The transverse-field Ising model on an 11-site fragment of the triangular lattice, at Γ = 3

With Pauli matrices on 11 sites, H = C − Γ Σ Xᵢ and C = Σ J ZᵢZⱼ over 16 bonds:
J = −1 on 1–2, 1–4, 1–5, 2–5, 3–4, 3–6, 4–5, 4–6, 6–7, 6–8, 7–8, 8–9, 8–10, 9–10, 9–11, 10–11
Bound the lowest energy E₀.

Bounds are rounded outwards (lower ones down, upper ones up), and the values g(b) are rounded down before they are summed. Errors come from the printed bounds.

C is least, −16, in 2 configurations, such as all up. So −16 − 11×3 = −49 ≤ E₀ ≤ −33, the energy with every X = 1. Give each site half of its bonds' energy, of size at most ½Σ|J|. Xᵢ anticommutes with that, so E₀ ≥ −4×√(3² + 1²) − 4×√(3² + 1.5²) − 3×√(3² + 2²) ≥ −36.883.

No off-diagonal element is positive, so E₀ ≥ min Hψ/ψ over configurations, for any ψ > 0 (Barta). Take ψ = r^(C/2) with r = 0.839. If flipping site i raises C by 2bᵢ, then Hψ/ψ = Σ g(bᵢ) with g(b) = −b/2 − 3×0.839ᵇ, which is at least −3.487 at b = 4, −3.272 at 3, −3.112 at 2, −3.017 at 1, −3 at 0, −3.076 at −1, −3.262 at −2, −3.58 at −3, −4.055 at −4. The worst configuration at each value of C:
C | configurations | down spins of the worst | Hψ/ψ
−16 | 2 | {} | 3g(4) + 4g(3) + 4g(2) ≥ −35.997
−12 | 20 | {2} | 3g(4) + 2g(3) + 3g(2) + 2g(1) + g(−2) ≥ −35.637
−10 | 16 | {1} | 2g(4) + 2g(3) + 4g(2) + g(1) + g(0) + g(−3) ≥ −35.563
−8 | 78 | {6} | 4g(3) + 4g(2) + 2g(0) + g(−4) ≥ −35.591
−6 | 128 | {1,3} | g(4) + 2g(3) + 3g(2) + g(1) + 2g(0) + g(−2) + g(−3) ≥ −35.226
−4 | 184 | {2,4} | g(4) + 2g(3) + 3g(2) + g(0) + 2g(−1) + g(−2) + g(−4) ≥ −35.836
−2 | 352 | {1,6} | 2g(3) + 2g(2) + g(1) + 4g(0) + g(−3) + g(−4) ≥ −35.42
0 | 350 | {1,5,6} | 2g(3) + 2g(2) + 2g(0) + 2g(−1) + 2g(−2) + g(−4) ≥ −35.499
2 | 384 | {2,4,9} | 3g(2) + g(1) + 2g(0) + 2g(−1) + g(−2) + g(−3) + g(−4) ≥ −35.402
4 | 372 | {2,4,8} | g(2) + 2g(1) + 3g(0) + 2g(−1) + g(−2) + 2g(−4) ≥ −35.67
6 | 144 | {1,5,6,9} | g(1) + 4g(0) + 2g(−1) + 2g(−2) + g(−3) + g(−4) ≥ −35.328
8 | 18 | {1,3,5,6,7,9,10} | 3g(0) + 4g(−1) + 2g(−2) + 2g(−4) ≥ −35.938
So Barta's bound is E₀ ≥ −35.997.

The eigenvector certifies −34.64752 ≤ E₀ ≤ −34.64751. It has mean X ≈ 0.94, and weight ≈ 0.018 on the 2 minima of C. Optimized Barta and Rayleigh bounds, with sizes counted after symmetry, and errors from that upper end relative to the 1.64751 that it gains below −33:
  log ψ ∝ C (1 parameter): −35.970 (80%) and −34.623 (1.5%)
  a weight per bond (6 parameters): −35.576 (56%) and −34.623 (1.5%)
  + ZᵢZⱼ at distance 2 (12 parameters, 0.1 s): −35.017 (22%) and −34.6458 (0.10%)
  + all ZᵢZⱼ (21 parameters, 0.1 s): −34.826 (11%) and −34.64698 (0.032%)
  + any function of each bᵢ (26 parameters, 0.1 s): −34.697 (3.0%) and −34.64744 (<0.01%)
Minimizing ⟨H⟩ subject only to ⟨O†O⟩ ≥ 0 needs no enumeration. It gives −34.727 (4.8%; 68 moments) with O spanned by 1 and single Paulis, −34.727 (4.8%; 139 moments) with bond ZZ too and −34.64825 (0.045%; 769 moments, 0.6 s) with all bond strings.

The two simple lower bounds at other fields, each retuned:
Γ | anticommutation ≥ | r | Barta ≥ | E₀ ≤
0.25 | −16.26 | 0.43 | −16.30 | −16.12
1 | −19.58 | 0.6302 | −19.07 | −18.05
10 | −111.25 | 0.95 | −110.84 | −110.42